Nucleation of superconductivity at a surface in a reversing magnetic field

The linearized Ginzburg–Landau operator H = −∂²/∂x² + (−i∂/∂y − A(x))² acts in the continuum half-plane, with ∂ψ/∂x = 0 at x = 0. The field B = A′ is 0.5 for 0 < x < 0.5, −0.5 for 0.5 < x < 1.5 and 1 for x > 1.5, and A(0) = 0. Enclose E, the bottom of the spectrum.

Bounds are rounded outwards (lower ones down, upper ones up), and the least values of G and the parabolas' minima are rounded down. Gaps come from the printed numbers.

Here A = ½x, −½x + 0.5 and x − 1.75 in turn. For ψ = e^(iky)f(x), the potential for f is (A − k)², with lowest level E(k).

From above, take f = 63 − 4x − 4x² on 0 < x < 3.5, and 0 elsewhere.
x | ∫f² | ∫f′² | ∫Af² | ∫A²f²
0 to 0.5 | 57053/30 | 56/3 | 56129/240 | 129823/3360
0.5 to 1.5 | 45008/15 | 448/3 | 272/5 | 6521/105
1.5 to 3.5 | 27136/15 | 3584/3 | 2688/5 | 47968/105
The best k is ⟨A⟩ ≈ 0.12306, with energy 0.2030 + 0.0831 − 0.0151, so E ≤ 0.271.

At k = 0.1, for any continuous F, expanding ∫(f′ + Ff)² ≥ 0 bounds E(k) by the least of G = F′ − F² + (A − 0.1)².
x | F | G | least
0 to 0.25 | 0.2x | 0.21 − 0.1x + 0.21x² | 0.198
0.25 to 0.5 | 0.2x | 0.21 − 0.1x + 0.21x² | 0.198
0.5 to 0.75 | −0.02 + 0.24x | 0.3996 − 0.3904x + 0.1924x² | 0.215
0.75 to 1 | −0.02 + 0.24x | 0.3996 − 0.3904x + 0.1924x² | 0.201
1 to 1.25 | −0.02 + 0.24x | 0.3996 − 0.3904x + 0.1924x² | 0.201
1.25 to 1.5 | −0.02 + 0.24x | 0.3996 − 0.3904x + 0.1924x² | 0.212
1.5 to 1.75 | −0.26 + 0.4x | 3.7549 − 3.492x + 0.84x² | 0.216
1.75 to 2 | −0.47 + 0.52x | 3.7216 − 3.2112x + 0.7296x² | 0.217
2 to 2.25 | −0.55 + 0.56x | 3.68 − 3.084x + 0.6864x² | 0.215
2.25 to 2.5 | −0.55 + 0.56x | 3.68 − 3.084x + 0.6864x² | 0.215
above 2.5 | −1.4 + 0.9x | 2.3625 − 1.18x + 0.19x² | 0.530
The boundary term has the right sign, as F(0) = 0 ≥ 0, so E(0.1) ≥ 0.198, against an uncertified estimate of 0.239.

Outside −2.75 ≤ k ≤ 2.75, |A − k| ≥ 2.5 for 0 ≤ x ≤ 1.5. Any zero of A − k then has 2.5 magnetic lengths of uniform field on each side. Cut out with Neumann ends, that oscillator starts above 0.98|B|, and the potential is higher everywhere else, so E(k) ≥ 0.98. In between, E(k) − k² is a minimum of functions linear in k, so it's concave and lies above its chords. Fine step potentials bound E(k) at each node:
k | E(k) ≥ | parabola below E back to the last node (rounded) | its minimum
−2.75 | 8.186 | – | –
0.1 | 0.238 | k² − 0.1388k + 0.2419 | 0.237 at 0.07
0.3 | 0.267 | k² − 0.2550k + 0.2535 | 0.237 at 0.13
1 | 0.786 | k² − 0.5586k + 0.3446 | 0.267 at 0.3
1.8 | 0.995 | k² − 2.5388k + 2.3248 | 0.713 at 1.27
2.75 | 0.999 | k² − 4.5458k + 5.9374 | 0.771 at 2.27
The weakest stretch, −2.75 to 0.1, gives E ≥ 0.237.

Finite elements at k = 0.118 give E ≤ 0.238345. Adding nodes where the bound is weakest, with each E(k) bounded to five places:
nodes | weakest k | lower | gap/max abs(B) | seconds
2 | 0.65 | −3.4 | 3.6 | 0.5
4 | 1.81 | 0.12 | 0.12 | 0.8
7 | 0.13 | 0.23789 | 4.6e-4 | 1
8 | 0.12 | 0.238287 | 5.8e-5 | 1
With 8 nodes, the parabolas stay above the unrounded upper bound outside [0.1, 0.14], so any minimizing k lies there.

At k = 0.118, ⟨x⟩ ≈ 1.02, ⟨(A − k)²⟩ ≈ 0.0698 and E″ ≈ 1.8, and the regions hold 0.29195, 0.46100 and 0.24705 of the state (uncertified). The band dips at least 0.761 below the bulk Landau level 1.